Anticommutation bounds for the Kitaev model in a field on a 2×4 grid

With Pauli matrices X, Y, Z on 8 sites, H is the sum of
−3XᵢXⱼ on i–j = 2–6, 3–4, 7–8
−YᵢYⱼ on i–j = 1–5, 2–3, 4–8, 6–7
−ZᵢZⱼ on i–j = 1–2, 3–7, 5–6
−Zᵢ on every site
Bound its lowest eigenvalue E₀.

Bounds, including those on the stars' eigenvalues, are rounded outwards (lower ones down, upper ones up). Percentages come from the printed bounds.

The 18 terms alone give E₀ ≥ −3×3 − 15×1 = −24. If strings P anticommute in pairs, (Σ cP)² = Σ c². Split H into such groups, and add up their minima:
  −3X₂X₆ − Y₂Y₃ − Z₁Z₂ ≥ −√11
  −3X₃X₄ − Y₄Y₈ − Z₄ ≥ −√11
  −3X₇X₈ − Y₆Y₇ − Z₇ ≥ −√11
  −Y₁Y₅ − Z₁ ≥ −√2
  the 7 terms left, one by one, ≥ −7
So E₀ ≥ −3×√11 − √2 − 7×1 ≥ −18.365.

Halving some terms between two groups does better:
  −1.5X₂X₆ − 0.5Y₂Y₃ − Z₂ ≥ −√3.5
  −1.5X₂X₆ − 0.5Y₆Y₇ − Z₅Z₆ ≥ −√3.5
  −1.5X₃X₄ − 0.5Y₂Y₃ − Z₃ ≥ −√3.5
  −1.5X₃X₄ − 0.5Y₄Y₈ − Z₄ ≥ −√3.5
  −1.5X₇X₈ − 0.5Y₄Y₈ − Z₈ ≥ −√3.5
  −1.5X₇X₈ − 0.5Y₆Y₇ − Z₃Z₇ ≥ −√3.5
  −0.5Y₁Y₅ − Z₁Z₂ ≥ −√1.25
  −0.5Y₁Y₅ − Z₅ ≥ −√1.25
  −Z₁ ≥ −1
  −Z₆ ≥ −1
  −Z₇ ≥ −1
So E₀ ≥ −6×√3.5 − 2×√1.25 − 3×1 ≥ −16.462.

Or split H into stars, each with the field on a site and half of each of its bonds. Their lowest eigenvalues are at least −1.582 for {1,5}, −2.18 for {2,3,6,7} and −1.871 for {4,8}, so E₀ ≥ −15.626.

From above, take a stabilizer state with Z₁ = Z₂ = Z₅ = Z₆ = X₃X₄ = X₇X₈ = +1. Then Z₁Z₂ = Z₁·Z₂ = +1 and Z₅Z₆ = Z₅·Z₆ = +1. The other 10 terms average 0, as each anticommutes with one of these (X₂X₆ with Z₂, Y₁Y₅ with Z₁, Y₂Y₃ with Z₂, Y₄Y₈ with X₃X₄, Y₆Y₇ with Z₆, Z₃Z₇ with X₃X₄, Z₃ with X₃X₄, Z₄ with X₃X₄, …). So E₀ ≤ −2×3 − 6×1 = −12.

Diagonalization certifies −15.02241 ≤ E₀ ≤ −15.02240. Relative to that upper bound, the groups are 9.6% off, the stars 4.0% and the stabilizer state 20%. A moment bound minimizes ⟨H⟩ requiring only ⟨O†O⟩ ≥ 0, for O in the span of 1 and:
  the 24 single Paulis (40 moments after symmetry): E₀ ≥ −16.777, 12% off
  the 18 terms, knowing only which anticommute (Lovász): E₀ ≥ −15.406, 2.6% off
  the terms, with their true products (74 moments): E₀ ≥ −15.168, 0.97% off
  + all strings on a site or bond (344 moments, 0.1 s): E₀ ≥ −15.0250, 0.017% off
  + products of touching terms (433 moments, 0.2 s): E₀ ≥ −15.02304, 0.0043% off
  + products of any two terms (1091 moments, 2 s): E₀ ≥ −15.02241, <0.001% off

Uncertified means of each type of term:
term | Lovász | last relaxation | a ground state
XX | 0.692 | 0.680 | 0.680
YY | 0.288 | 0.204 | 0.204
ZZ | 0.734 | 0.673 | 0.673
Z | 0.728 | 0.758 | 0.758